Josephson array at offset charge 2/5 on the square lattice with diagonals: moment bootstrap

On the infinite square lattice with diagonals (both diagonals of every square are bonds), each site has a phase θ and an integer charge n = −i∂/∂θ. A site has 4 side bonds and 4 diagonal bonds. With ν = n − 2/5 and θ_ij = θ_i − θ_j,
H = ½ Σ ν_i² − (1/3) Σ_side cos θ_ij − (1/12) Σ_diagonal cos θ_ij.
Bound the ground-state energy per site, e.

Bounds and proved ranges are rounded outwards (lower ends down, upper ends up). Gaps come from the rounded bounds.

A first lower bound is an uncertainty relation. Let C + iS = (1/3) Σ_side exp i(θ − θ_j) + (1/12) Σ_diagonal exp i(θ − θ_j) around a site, so that C² + S² ≤ 25/9. For A = ν − i(1/2)S, A†A ≥ 0 reads ν² ≥ ½C − ¼S². A site's energy is at least ½ν² − ½C ≥ (1/8)C² − ¼C − 25/72, so e ≥ −17/36. Using instead ν² ≥ 0.16 and C ≤ 5/3 gives −113/150.

Trial states give the upper bounds −0.243 from a mean-field product with ⟨n⟩ = 0.41 and |⟨exp iθ⟩| = 0.75; −0.249 from a product of clusters of 4 sites.

The bootstrap works with the moments of a large periodic lattice's ground state, which stays a ground state when averaged over the space group, complex conjugation and the global phase. Let 1 be a neighbour of site 0 across a side bond and 2 be a neighbour across a diagonal bond, with a prime for another such neighbour, and average over the choices. Products are Weyl-ordered. Then
e = ½⟨ν²⟩ − (2/3)⟨cos(θ₀ − θ₁)⟩ − (1/6)⟨cos(θ₀ − θ₂)⟩.
Minimizing this under constraints that the ground state obeys gives a lower bound. For any operators O, the matrix ⟨O†O′⟩ is positive (positivity), and ⟨[H, O]⟩ = 0 (stationarity). As no O can lower the energy, the matrix G(O, O′) = ½⟨O†[H, O′] + O′†[H, O]⟩ is positive too (stability). For example,
⟨[H, ν₀ exp i(θ₀ − θ₁)]⟩ = −1/6 − ½⟨cos(θ₁ − θ₁′)⟩ − (1/6)⟨cos(θ₁ − θ₂)⟩ − ⟨ν₀ν₁ cos(θ₀ − θ₁)⟩ + ⟨ν₀² cos(θ₀ − θ₁)⟩ + (1/6)⟨cos(2θ₀ − 2θ₁)⟩ + ½⟨cos(2θ₀ − θ₁ − θ₁′)⟩ + (1/6)⟨cos(2θ₀ − θ₁ − θ₂)⟩ = 0
⟨[H, ν₀ exp i(θ₀ − θ₂)]⟩ = −1/24 − (2/3)⟨cos(θ₁ − θ₂)⟩ − (1/8)⟨cos(θ₂ − θ₂′)⟩ − ⟨ν₀ν₂ cos(θ₀ − θ₂)⟩ + ⟨ν₀² cos(θ₀ − θ₂)⟩ + (1/24)⟨cos(2θ₀ − 2θ₂)⟩ + (2/3)⟨cos(2θ₀ − θ₁ − θ₂)⟩ + (1/8)⟨cos(2θ₀ − θ₂ − θ₂′)⟩ = 0
G(exp(iθ), exp(iθ)) = 1/2 + ⟨ν⟩
G(exp(−iθ), exp(−iθ)) = 1/2 − ⟨ν⟩
G(exp i(θ₀ − θ₁), exp i(θ₀ − θ₁)) = 1

The first rung is positivity for the operators 1, ν₀, and ν_j and exp ±iθ_0j for the 8 neighbours j of site 0. Later rungs add stationarity and stability, which grow with the moments in use, and these groups of operators (not counting any that the first rung has):
phases (25 operators): exp iθ within two steps
doubles (16 operators): exp 2iθ_ij on bonds at site 0
kicks (100 operators): exp iθ_i times 1, ν_i, ν_j or exp iθ_ij, and adjoints, on the same bonds
currents (32 operators): ν_i exp ±iθ_ij there
integers: ⟨O†N(N − 1)O′⟩ is positive for phase factors O, as N = n₀ or n₀ + n_j is a whole number
Each dual certificate is checked in interval arithmetic. Its residual is controlled by a priori bounds from ⟨ν²⟩ ≤ 1.9, which holds because e is at most the energy of n = 0.

Each row keeps the earlier constraints. Where there was a choice, the first column shows the gap that each candidate would leave, and the best was taken. Gaps to −0.249 are relative to the best trial state's gain over the state n = 0, which is 0.08 + 0.249 = 0.329.
gap if added | added | moments | largest matrix | e ≥ | gap | seconds (other candidates excluded)
– | first rung | 29 | 26 | −0.363 | 35% | 0.02
phases 35%, doubles 24%, kicks 19%, currents 19%, integers 35%, stationarity 35%, stability 35% | kicks | 118 | 50 | −0.310 | 19% | 0.09
phases 19%, doubles 19%, currents 19%, integers 19%, stationarity 18%, stability 19% | stationarity | 118 | 50 | −0.309 | 18% | 0.1
phases 18%, doubles 18%, currents 17%, integers 18%, stability 18% | currents | 142 | 58 | −0.306 | 17% | 0.1
phases 17%, doubles 16%, integers 17%, stability 17% | doubles | 168 | 74 | −0.303 | 16% | 0.2
phases 16%, integers 16%, stability 16% | integers | 318 | 74 | −0.302 | 16% | 0.2
phases 16%, stability 16% | phases | 368 | 74 | −0.302 | 16% | 0.3
– | stability | 460 | 74 | −0.302 | 16% | 0.5
The last rung has 47 stationarity equations. Its gap is 18% without currents, 17% without doubles and still 16% without any one of integers, stationarity, phases, kicks or stability.

Some optimal moments of the first and last rungs follow. They are uncertified, and quantities at an optimum use their unrounded values. Extremizing a moment on the last rung, with the energy held below the best trial state's, proves a range for it. A dash marks a first-rung moment that isn't in e.
moment | first rung | last rung | proved range
⟨ν⟩ | – | −0.004 | −0.18 to 0.18
⟨ν²⟩ | 0.34 | 0.45 | 0.36 to 0.66
⟨cos(θ₀ − θ₁)⟩ | 0.64 | 0.64 | 0.52 to 0.70
⟨cos(θ₀ − θ₂)⟩ | 0.62 | 0.61 | 0.42 to 0.70
⟨ν₀ν₁⟩ | – | −0.08 | −0.24 to 0.05
⟨cos(2θ₀ − 2θ₁)⟩ | – | 0.17 | 0.05 to 0.23
The mean charge ⟨n⟩ = ⟨ν⟩ + 2/5 is strictly between 0 and 1, which excludes a Mott insulator of integer filling. In all, −0.302 ≤ e ≤ −0.249. Fitted to the last rung's moments, the operator A ≈ ν₀ + 0.0036 − 0.25i Σ_side sin θ_0j − 0.12i Σ_diagonal sin θ_0j + 0.027i Σ_side sin 2θ_0j + 0.0064i Σ_diagonal sin 2θ_0j has ⟨A†A⟩ = 0.00094 before rounding, against 0.45 for its first term alone, so its square is a nearly tight constraint.

With kicks, stationarity, currents, doubles and integers added, at other Josephson couplings:
factor | e ≥ | trial state's e | ⟨ν⟩
1/4 | 0.038 | 0.054 | −0.33 to 0.15
1/2 | −0.061 | −0.030 | −0.30 to 0.25
2 | −0.878 | −0.825 | −0.33 to 0.33
4 | −2.19 | −2.08 | −0.45 to 0.45